Density-matrix conditions for the cation of acepentalene in the Hubbard model

The neutral parent is C₁₀H₆, with the SMILES C1=CC2=C3C1=CC=C3C=C2. Its 10 carbons, numbered in that order, have one π orbital each, and the 12 bonds are 1–2–…–10, 1–5, 3–10 and 4–8. The Hamiltonian is H = −t Σ hᵢⱼ + U Σ nᵢ↑nᵢ↓, where hᵢⱼ = Σσ (c†ᵢσ cⱼσ + h.c.) hops along a bond. Here t = 1 and U = 8, so energies are in units of t.

We bound E₀, the lowest energy of this finite lattice model with nine π electrons and any spin, by minimizing ⟨H⟩ under conditions that every two-electron density matrix obeys. The dual solutions are verified in interval arithmetic.

Bounds are rounded outwards (lower ones down, upper ones up). Gaps, gains and their percentages come from the printed numbers.

The Hückel levels are −2.514, −1.532 (twice), −0.572, −0.347 (twice), 1, 1.879 (twice) and 2.086, so nine free electrons leave an open shell, with one in the two orbitals at −0.347. The best determinant found gives E₀ ≤ −3.930 and a Lanczos vector of spin 1/2 over 52,920 determinants gives E₀ ≤ −5.274, a correlation energy of 1.344.

Averaged over spin rotations and the six permutations of the atoms that preserve H, the one- and two-electron density matrices have 482 distinct entries, which fix ⟨H⟩ and are tied by ⟨Σnᵢ⟩ = 9 and ⟨c†c(Σnᵢ − 9)⟩ = 0. Condition D asks for ⟨A†A⟩ ≥ 0 for every combination A of products cc, which gives blocks of 55 singlet and 45 triplet pairs. Alone, it lets all 36 electron pairs take the ground state of two electrons with the one-body terms divided by 8. That energy is at least −0.5699 for a singlet and −0.5058 for a triplet, so E₀ ≥ 36×(−0.5699) = −20.5164. This puts 7.81 electrons in one orbital.

Q does the same for c†c†, and G for c†c less a constant, with 100 charge and 100 spin operators. T1 and T2 ask for ⟨A†A + AA†⟩ ≥ 0 with A made of ccc or of c†cc, in which three-electron terms cancel; T2 has 1000 spin-½ and 450 spin-3/2 operators. Symmetry splits the blocks further.

conditions | largest block | seconds | E₀ ≥ | gap/correlation energy
DQ | 31 | 0.7 | −9.393 | 306%
DG | 52 | 2.2 | −7.122 | 138%
DQG | 52 | 2.8 | −6.901 | 121%
DQG + T1 | 166 | 11 | −6.237 | 72%
DQG + T2 terms within a bond | 52 | 2.6 | −6.800 | 114%
DQG + T2 terms on any two atoms | 144 | 4.4 | −6.339 | 79%
DQG + T1 + T2 | 504 | 170 | −5.872 | 44%
DQG at Sᶻ = ½, without the spin average | 103 | 28 | −6.822 | 115%

The optima found violate the missing conditions by these lowest eigenvalues, for A with a unit vector of coefficients over distinct products of spin orbitals.

optimum | Q (singlet, triplet) | G (charge, spin) | T1 (spin ½, 3/2) | T2 (spin ½, 3/2)
D | −3.1, −3.1 | −5.4, −27 | −3.3, −3.3 | −27, −27
DQ | imposed | −0.61, −0.62 | −0.15, −0.089 | −0.70, −0.72
DG | −0.076, −0.014 | imposed | −0.14, −0.047 | −0.17, −0.099
DQG | imposed | imposed | −0.12, −0.037 | −0.16, −0.083
DQG + T1 | imposed | imposed | imposed | −0.039, −0.048

A most violated T2 operator at the DQG optimum has 0.2%, 36.9% and 62.9% of its weight on one, two and three atoms. Of the 1.029 that T1 and T2 gain together, T1 alone brings 65% and T2 within bonds 10%. Taking one block out of DQG lowers its unrounded bound by 1.097 for D's singlets, 0.428 for G's spin block, 0.219 for Q's singlets, 0.110 for G's charge block and 0.027 for D's triplets, and by under 0.001 for Q's triplets. Some of the uncertified optimal moments compare with the symmetry-averaged trial state's as follows.

moment | DQ | DQG | all five | trial state
⟨n₁⟩ | 0.899 | 0.908 | 0.915 | 0.930
⟨n₃⟩ | 0.897 | 0.886 | 0.882 | 0.867
⟨n₄⟩ | 0.916 | 0.892 | 0.867 | 0.820
⟨n₁↑n₁↓⟩ | 0.010 | 0.018 | 0.028 | 0.029
⟨n₃↑n₃↓⟩ | 0.011 | 0.024 | 0.036 | 0.035
⟨n₄↑n₄↓⟩ | 0.009 | 0.020 | 0.030 | 0.032
⟨h₁₂⟩ | 1.026 | 0.755 | 0.734 | 0.712
⟨h₁₅⟩ | 0.831 | 0.714 | 0.691 | 0.619
⟨h₃₄⟩ | 0.714 | 0.651 | 0.657 | 0.650
⟨S₁·S₂⟩ | −0.802 | −0.358 | −0.345 | −0.391
⟨S₁·S₅⟩ | −0.512 | −0.284 | −0.257 | −0.238
⟨S₃·S₄⟩ | −0.395 | −0.191 | −0.173 | −0.135
natural occupation 4 | 1.186 | 1.061 | 1.032 | 1.092
natural occupation 5 | 0.821 | 0.887 | 0.859 | 0.901
natural occupation 6 | 0.821 | 0.887 | 0.859 | 0.901

As U varies, the first three rungs give these lower bounds.

U | best determinant | trial spin | E₀ ≤ | DQ | DG | DQG | last gap/correlation energy
−4 | −21.996 | 1/2 | −23.287 | −145.065 | −24.757 | −24.716 | 111%
1 | −10.654 | 1/2 | −10.797 | −11.355 | −10.943 | −10.905 | 76%
2 | −8.869 | 1/2 | −9.334 | −10.720 | −9.785 | −9.708 | 80%
4 | −6.066 | 1/2 | −7.301 | −10.027 | −8.349 | −8.232 | 75%
8 | −3.930 | 1/2 | −5.274 | −9.393 | −7.122 | −6.901 | 121%
16 | −2.836 | 1/2 | −3.901 | −8.925 | −6.436 | −6.048 | 202%